Cluster expansion of a lattice gas on the fcc lattice: how to share the energy among clusters

The infinite fcc lattice consists of the integer points (x, y, z) with x + y + z even, with metric R² = x² + y² + z². Each site has an occupation n = 0 or 1, and H = Σ V nᵢnⱼ + Σ W nᵢnⱼnₖ + Σ Y nᵢnⱼnₖnₗ − Σ μ nᵢ, counting each pair once, with couplings labelled by symmetry class. W₁ acts on every image of the equilateral triangle (0,0,0), (1,1,0), (1,0,1) (8 per site). W₂ acts on every image of the right triangle (0,0,0), (2,0,0), (1,1,0) (12 per site). W₃ acts on every image of the triangle (0,0,0), (1,1,0), (−1,0,1) (24 per site). Y acts on every image of the regular tetrahedron (0,0,0), (1,1,0), (1,0,1), (0,1,1) (2 per site).

class | R² | example | pairs per site
1 | 2 | (0,0,0) to (1,1,0) | 6
2 | 4 | (0,0,0) to (2,0,0) | 3

Bound the ground-state energy per site, E₀, for (V₁, V₂, W₁, W₂, W₃, Y, μ) = (5, 1, −2, −1, 1, 2, 33), (3, −1, 1, 1, −1, 1, 15) and (5, 2, 2, 2, −1, 2, 20).

With spatial averages θ = ⟨n⟩, P = ⟨nᵢnⱼ⟩, T = ⟨nᵢnⱼnₖ⟩ and U = ⟨nᵢnⱼnₖnₗ⟩, the energy per site is E = 6V₁P₁ + 3V₂P₂ + 8W₁T₁ + 12W₂T₂ + 24W₃T₃ + 2YU − μθ. If a cluster's energy ε averages to E over its symmetry images, then E₀ ≥ min ε. Equal shares divide each coefficient by the number of such terms in the cluster. Optimized shares, from a linear program, move weight between terms that are congruent under the lattice's symmetries. Consistent marginals also allow differences of congruent products that are not in H, which average to zero too. Every bound is checked exactly on all states. The clusters need not be nested, and a site's letter also stands for its value.

sites | cluster | terms in θ, P₁, P₂, T₁, T₂, T₃, U | states up to symmetry
6 | a (0,0,0), b (2,0,0), c (1,1,0), d (1,0,1), e (0,1,1), f (2,1,1) | 6, 11, 2, 8, 4, 4, 2 | 21
7 | a (1,0,−1), b (1,−1,0), c (0,0,0), d (2,0,0), e (1,1,0), f (1,0,1), g (0,1,1) | 7, 15, 3, 11, 12, 6, 1 | 40
10 | a (0,0,0), b (1,1,0), c (2,2,0), d (1,0,1), e (0,1,1), f (2,1,1), g (1,2,1), k (2,0,2), l (1,1,2), m (0,2,2) | 10, 24, 3, 20, 12, 24, 4 | 90
13 | a (1,0,−1), b (0,1,−1), c (2,1,−1), d (1,2,−1), e (0,0,0), f (2,0,0), g (1,1,0), k (0,2,0), l (2,2,0), m (1,0,1), o (0,1,1), p (2,1,1), r (1,2,1) | 13, 36, 12, 32, 36, 48, 8 | 288
14 | a (0,0,0), b (2,0,0), c (1,1,0), d (0,2,0), e (2,2,0), f (1,0,1), g (0,1,1), k (2,1,1), l (1,2,1), m (0,0,2), o (2,0,2), p (1,1,2), r (0,2,2), s (2,2,2) | 14, 36, 15, 32, 36, 48, 8 | 554

The 7-site cluster can be checked by hand. The table below lists its states up to symmetry, with their sums of the terms in θ, P₁, P₂, T₁, T₂, T₃, U, and their energies.
For (5, 1, −2, −1, 1, 2, 33), equal shares for (θ, P₁, P₂, T₁, T₂, T₃, U) are (−33/7, 2, 1, −16/11, −1, 4, 4), which gives ε₁ ≥ −1919/77. Adding (19/7)g + (1/21)(c + e + f) − (20/21)(a + b + d) − (8/3)(cg + eg + fg) + (8/3)(ce + cf + ef) − (28/11)(ceg + cfg + efg) + (16/11)cef + (23/33)(abc + ade + bdf) + (45/11)abd, which averages to 0, gives ε₁′ ≥ −12.
For (3, −1, 1, 1, −1, 1, 15), equal shares are (−15/7, 6/5, −1, 8/11, 1, −4, 2), which gives ε₂ ≥ −4286/385. Adding (15/7)g − (107/231)(c + e + f) − (58/231)(a + b + d) + (19/5)(cg + eg + fg) − (51/55)(ce + cf + ef) − (13/15)(ac + ae + bc + bf + de + df) − (188/165)(ab + ad + bd) − (30/11)(ceg + cfg + efg) − (8/11)cef + (106/33)(abc + ade + bdf) − (8/11)abd, which averages to 0, gives ε₂′ ≥ −7.
For (5, 2, 2, 2, −1, 2, 20), equal shares are (−20/7, 2, 2, 16/11, 2, −4, 4), which gives ε₃ ≥ −768/77. Adding (20/7)g − (19/84)(c + e + f) − (61/84)(a + b + d) + 2(cg + eg + fg) − (ce + cf + ef) − (1/2)(ac + ae + bc + bf + de + df) − (307/132)(ceg + cfg + efg) − (49/132)cef + (347/132)(abc + ade + bdf) − (71/132)abd, which averages to 0, gives ε₃′ ≥ −31/6.

abcdefg | sums of its terms | 77ε₁ | 33ε₁′ | 385ε₂ | 33ε₂′ | 77ε₃ | 132ε₃′
0000000 | 0, 0, 0, 0, 0, 0, 0 | 0 | 0 | 0 | 0 | 0 | 0
0000001 | 1, 0, 0, 0, 0, 0, 0 | −363 | −66 | −825 | 0 | −220 | 0
0000010 | 1, 0, 0, 0, 0, 0, 0 | −363 | −154 | −825 | −86 | −220 | −407
0000011 | 2, 1, 0, 0, 0, 0, 0 | −572 | −242 | −1188 | 79 | −286 | 121
0000110 | 2, 1, 0, 0, 0, 0, 0 | −572 | −154 | −1188 | −163 | −286 | −682
0000111 | 3, 3, 0, 1, 0, 0, 0 | −739 | −396 | −809 | 101 | −86 | 259
0001000 | 1, 0, 0, 0, 0, 0, 0 | −363 | −187 | −825 | −79 | −220 | −473
0001001 | 2, 0, 0, 0, 0, 0, 0 | −726 | −253 | −1650 | −79 | −440 | −473
0001010 | 2, 1, 0, 0, 0, 0, 0 | −572 | −275 | −1188 | −154 | −286 | −682
0001011 | 3, 2, 0, 0, 0, 1, 0 | −473 | −231 | −3091 | −121 | −660 | −682
0001110 | 3, 3, 0, 1, 0, 0, 0 | −739 | −257 | −809 | −196 | −86 | −567
0001111 | 4, 5, 0, 2, 0, 2, 0 | −290 | −235 | −3510 | −196 | −502 | −682
0010110 | 3, 3, 0, 1, 0, 0, 0 | −739 | 0 | −809 | −231 | −86 | −682
0010111 | 4, 6, 0, 4, 0, 0, 1 | −668 | −396 | 1362 | 132 | 800 | 1085
0011000 | 2, 0, 1, 0, 0, 0, 0 | −649 | −308 | −2035 | −198 | −286 | −616
0011001 | 3, 1, 1, 0, 0, 0, 0 | −858 | −396 | −2398 | −33 | −352 | −88
0011010 | 3, 2, 1, 0, 1, 0, 0 | −781 | −275 | −1551 | −231 | −44 | −429
0011011 | 4, 4, 1, 1, 1, 1, 0 | −640 | −385 | −2712 | −99 | −152 | −16
0011110 | 4, 5, 1, 2, 2, 0, 0 | −983 | −136 | −45 | −231 | 576 | 225
0011111 | 5, 8, 1, 5, 2, 2, 1 | −296 | −268 | −954 | −132 | 846 | 936
0101000 | 2, 1, 0, 0, 0, 0, 0 | −572 | −308 | −1188 | −156 | −286 | −682
0101001 | 3, 1, 0, 0, 0, 0, 0 | −935 | −374 | −2013 | −156 | −506 | −682
0101010 | 3, 3, 0, 1, 0, 0, 0 | −739 | −355 | −809 | −90 | −86 | −154
0101011 | 4, 4, 0, 1, 0, 2, 0 | −332 | −179 | −4252 | −189 | −768 | −682
0101100 | 3, 2, 1, 0, 1, 0, 0 | −781 | −396 | −1551 | −231 | −44 | −363
0101101 | 4, 3, 1, 0, 1, 1, 0 | −682 | −352 | −3454 | −198 | −418 | −363
0101110 | 4, 5, 1, 2, 2, 0, 0 | −983 | −370 | −45 | −99 | 576 | 753
0101111 | 5, 7, 1, 3, 2, 3, 0 | −226 | −216 | −4286 | −231 | −148 | 110
0111100 | 4, 4, 2, 0, 4, 0, 0 | −990 | −396 | −682 | −231 | 660 | 616
0111101 | 5, 6, 2, 1, 4, 2, 0 | −541 | −374 | −3383 | −231 | 244 | 501
0111110 | 5, 8, 2, 4, 6, 0, 0 | −1339 | −297 | 2231 | −33 | 1812 | 2463
0111111 | 6, 11, 2, 7, 6, 4, 1 | −36 | −165 | −1758 | −198 | 1466 | 2118
1101000 | 3, 3, 0, 1, 0, 0, 0 | −739 | −276 | −809 | −231 | −86 | −506
1101001 | 4, 3, 0, 1, 0, 0, 0 | −1102 | −342 | −1634 | −231 | −306 | −506
1101010 | 4, 5, 1, 2, 2, 0, 0 | −983 | −356 | −45 | −132 | 576 | 814
1101011 | 5, 6, 1, 2, 2, 2, 0 | −576 | −180 | −3488 | −231 | −106 | 286
1101110 | 5, 8, 2, 4, 6, 0, 0 | −1339 | −396 | 2231 | 66 | 1812 | 2986
1101111 | 6, 10, 2, 5, 6, 4, 0 | −274 | −110 | −3550 | −198 | 780 | 1815
1111110 | 6, 12, 3, 8, 12, 0, 0 | −1919 | −396 | 6299 | 363 | 3734 | 6153
1111111 | 7, 15, 3, 11, 12, 6, 1 | 0 | 0 | −770 | −66 | 2772 | 4752

For (5, 1, −2, −1, 1, 2, 33), take particles only where y ≡ 0 mod 2 (2-site cell, L1₀ order). Its moments (θ, P₁, P₂, T₁, T₂, T₃, U) are (1/2, 1/6, 1/2, 0, 1/6, 0, 0), so E₀ ≤ −12. The table gives a lowest state of each cluster under equal shares, and its lower bounds. Gaps, in brackets, are relative to the ordering energy (a uniformly random configuration’s energy minus this one’s), −17/2 + 12 = 7/2. Consistent marginals gain nothing over optimized shares on these clusters.

sites | lowest state | equal | optimized
6 | 001111 | −371/22 (139%) | −87/7 (12%)
7 | 1111110 | −1919/77 (369%) | −12
10 | 0101111010 | −101/5 (234%) | −12
13 | 0110110110110 | −186/13 (66%) | −12
14 | 11011011011011 | −594/35 (142%) | −12

So E₀ = −12. On 6 sites equal shares pick 001111, which, averaged over the cluster's symmetries, gives ⟨ace⟩ = 0 but ⟨acd⟩ = 1/2, although these are congruent.

For (3, −1, 1, 1, −1, 1, 15), take vacancies only where x − z ≡ 0 mod 3 (3-site cell, space group Immm). Its moments are (2/3, 7/18, 4/9, 1/6, 2/9, 5/18, 0), so E₀ ≤ −7. Gaps, in brackets, are relative to the ordering energy, −33/8 + 7 = 23/8. Consistent marginals gain nothing over optimized shares on these clusters.

sites | lowest state | equal | optimized
6 | 011110 | −130/11 (168%) | −43/4 (130%)
7 | 0101111 | −4286/385 (144%) | −7
10 | 0111100101 | −101/10 (108%) | −7
13 | 0111110011101 | −205/26 (31%) | −73/10 (10%)
14 | 11011000011011 | −384/35 (138%) | −7

So E₀ = −7.

For (5, 2, 2, 2, −1, 2, 20), take particles only where 3x + 5y − z ≡ 0, 4 mod 12 (6-site cell, space group C2/m). Its moments are (1/3, 1/12, 0, 0, 0, 1/24, 0), so E₀ ≤ −31/6. Gaps, in brackets, are relative to the ordering energy, 5/4 + 31/6 = 77/12. Consistent marginals gain nothing over optimized shares on these clusters.

sites | lowest state | equal | optimized
6 | 010110 | −116/11 (84%) | −8 (44%)
7 | 0101011 | −768/77 (75%) | −31/6
10 | 0111100101 | −97/10 (71%) | −31/6
13 | 0011010101100 | −94/13 (32%) | −28/5 (6.8%)
14 | 11011000011011 | −232/35 (23%) | −31/6

So E₀ = −31/6. On 6 sites equal shares pick 010110, which gives ⟨ae⟩ = 0 but ⟨ac⟩ = 1/4.

The linear programs for the two largest clusters took 0.1 s on 13 sites and 0.2 s on 14 sites.